Anticommuting sets for six Pauli strings on two qubits

Each site has a spin ½ with Pauli matrices X, Y, Z, and a string is a product of these. Enclose the lowest eigenvalue E₀ of
  (a) H = 3X₁ + 3Y₁ + 3X₁X₂ + Y₁X₂ − 3Z₁Z₂ − X₁Y₂
  (b) H = −2X₁ + 3Y₁ + 2X₁X₂ − 2Y₁X₂ + Z₁Z₂ + 2X₁Y₂
  (c) H = −2X₁ − 3Y₁ − X₁X₂ + 3Y₁X₂ − 3Z₁Z₂ + 4X₁Y₂

Bounds are rounded outwards (lower ones down, upper ones up). Percentages come from the rounded numbers as printed.

(a) Giving each term its own lowest eigenvalue, E₀ ≥ −14. These terms anticommute:
  X₁ with Y₁, Y₁X₂, Z₁Z₂
  Y₁ with X₁X₂, Z₁Z₂, X₁Y₂
  X₁X₂ with Y₁X₂, X₁Y₂
A sum Σ aP of mutually anticommuting strings squares to Σ a², so it is at least −√(Σ a²). Splitting the terms into such groups,
  3X₁ + 3Y₁ − 3Z₁Z₂ ≥ −√(9 + 9 + 9) = −3√3
  3X₁X₂ + Y₁X₂ ≥ −√(9 + 1) = −√10
  −X₁Y₂ ≥ −1
and E₀ ≥ −1 − 3√3 − √10 ≥ −9.3585.

Putting a = ⟨P⟩ gives Σ⟨P⟩² ≤ 1 on any such set. These inequalities can be added with weights, even where the sets overlap. The weighted sets
  2 × {X₁X₂, Y₁X₂}
  6 × {X₁, Y₁, Z₁Z₂}
  3 × {Y₁, X₁X₂, X₁Y₂}
add up to 6⟨X₁⟩² + 9⟨Y₁⟩² + 5⟨X₁X₂⟩² + 2⟨Y₁X₂⟩² + 6⟨Z₁Z₂⟩² + 3⟨X₁Y₂⟩² ≤ 11. By Cauchy–Schwarz, with each squared coupling divided by its coefficient in that sum,
  ⟨H⟩² ≤ 11·(9/6 + 9/9 + 9/5 + 1/2 + 9/6 + 1/3) = 2189/30,
so E₀ ≥ −8.5421.

For an upper bound, take the state (unnormalized, with Z = 1 on ↑):
  7|↑↑⟩ + (3 − 2i)|↑↓⟩ + (−3 − 2i)|↓↑⟩ + (−7 − i)|↓↓⟩ on sites 1 and 2, with ⟨X₁⟩ = −16/25, ⟨Y₁⟩ = −62/125, ⟨X₁X₂⟩ = −108/125, ⟨X₁Y₂⟩ = 2/25, ⟨Y₁X₂⟩ = −38/125, ⟨Z₁Z₂⟩ = 73/125
This gives ⟨H⟩ = 3·(−16/25) + 3·(−62/125) + 3·(−108/125) − 38/125 − 3·(73/125) − 2/25 = −8.136.

Hence −8.5421 ≤ E₀ ≤ −8.136, a gap of 5.0% of the trial energy's depth below the spectrum's mean (at 0). Numerically (uncertified) E₀ ≈ −8.1590, so the lower bound has 94% of the slack. In the numerical ground state the sets have Σ⟨P⟩² ≈ 0.87, 1.00, 1.00. Equality in the bound would need, among other things, ⟨X₁Y₂⟩ ≈ 0.43, ⟨Y₁X₂⟩ ≈ −0.64 and ⟨Z₁Z₂⟩ ≈ 0.64, where that state has 0.07, −0.30 and 0.57.

(b) Term by term, E₀ ≥ −12. Grouping the terms,
  −2X₁ − 2Y₁X₂ ≥ −√(4 + 4) = −2√2
  3Y₁ + 2X₁X₂ + 2X₁Y₂ ≥ −√(9 + 4 + 4) = −√17
  Z₁Z₂ ≥ −1
and E₀ ≥ −1 − 2√2 − √17 ≥ −7.9516.

The weighted sets
  5 × {X₁, Y₁X₂}
  1 × {X₁X₂, Y₁X₂}
  4 × {X₁, Y₁, Z₁Z₂}
  8 × {Y₁, X₁X₂, X₁Y₂}
add up to 9⟨X₁⟩² + 12⟨Y₁⟩² + 9⟨X₁X₂⟩² + 6⟨Y₁X₂⟩² + 4⟨Z₁Z₂⟩² + 8⟨X₁Y₂⟩² ≤ 18. By Cauchy–Schwarz,
  ⟨H⟩² ≤ 18·(4/9 + 9/12 + 4/9 + 4/6 + 1/4 + 4/8) = 55,
so E₀ ≥ −√55 ≥ −7.4162.

For an upper bound, take the state:
  (2 + 2i)|↑↑⟩ + (−2 − 5i)|↑↓⟩ + 5|↓↑⟩ + (−3 − i)|↓↓⟩ on sites 1 and 2, with ⟨X₁⟩ = 7/12, ⟨Y₁⟩ = −23/36, ⟨X₁X₂⟩ = ⟨Z₁Z₂⟩ = −1/2, ⟨X₁Y₂⟩ = −7/12, ⟨Y₁X₂⟩ = 29/36
This gives ⟨H⟩ = −2·(7/12) + 3·(−23/36) + 2·(−1/2) − 2·(29/36) − 1/2 + 2·(−7/12) = −265/36 ≤ −7.3611.

Hence −7.4162 ≤ E₀ ≤ −7.3611, a gap of 0.75% of the trial energy's depth below the spectrum's mean (at 0). Numerically E₀ ≈ −7.3824, so the lower bound has 61% of the slack. In the ground state the sets have Σ⟨P⟩² ≈ 0.99, 0.93, 1.00, 1.00. Equality in the bound would need, among other things, ⟨X₁X₂⟩ ≈ −0.54 and ⟨Z₁Z₂⟩ ≈ −0.61, where that state has −0.50 and −0.55.

(c) Term by term, E₀ ≥ −16. Grouping the terms,
  −2X₁ + 3Y₁X₂ ≥ −√(4 + 9) = −√13
  −3Y₁ − X₁X₂ + 4X₁Y₂ ≥ −√(9 + 1 + 16) = −√26
  −3Z₁Z₂ ≥ −3
and E₀ ≥ −3 − √13 − √26 ≥ −11.7046.

The weighted sets
  3 × {X₁, Y₁X₂}
  3 × {X₁, Y₁, Z₁Z₂}
  4 × {Y₁, X₁X₂, X₁Y₂}
add up to 6⟨X₁⟩² + 7⟨Y₁⟩² + 4⟨X₁X₂⟩² + 3⟨Y₁X₂⟩² + 3⟨Z₁Z₂⟩² + 4⟨X₁Y₂⟩² ≤ 10. By Cauchy–Schwarz,
  ⟨H⟩² ≤ 10·(4/6 + 9/7 + 1/4 + 9/3 + 9/3 + 16/4) = 5125/42,
so E₀ ≥ −11.0465.

For an upper bound, take the state:
  6|↑↑⟩ + (−1 − i)|↑↓⟩ + (1 + i)|↓↑⟩ + (1 − 6i)|↓↓⟩ on sites 1 and 2, with ⟨X₁⟩ = 2/7, ⟨Y₁⟩ = 26/77, ⟨X₁X₂⟩ = 8/77, ⟨X₁Y₂⟩ = ⟨Y₁X₂⟩ = −72/77, ⟨Z₁Z₂⟩ = 69/77
This gives ⟨H⟩ = −2·(2/7) − 3·(26/77) − 8/77 + 3·(−72/77) − 3·(69/77) + 4·(−72/77) = −841/77 ≤ −10.9220.

Hence −11.0465 ≤ E₀ ≤ −10.9220, a gap of 1.1% of the trial energy's depth below the spectrum's mean (at 0). Numerically E₀ ≈ −10.9316, so the lower bound has 92% of the slack. In the ground state the sets have Σ⟨P⟩² ≈ 0.96, 1.00, 1.00. Equality in the bound would need, among other things, ⟨X₁X₂⟩ ≈ 0.23, ⟨Y₁⟩ ≈ 0.39 and ⟨X₁⟩ ≈ 0.30, where that state has 0.09, 0.36 and 0.27.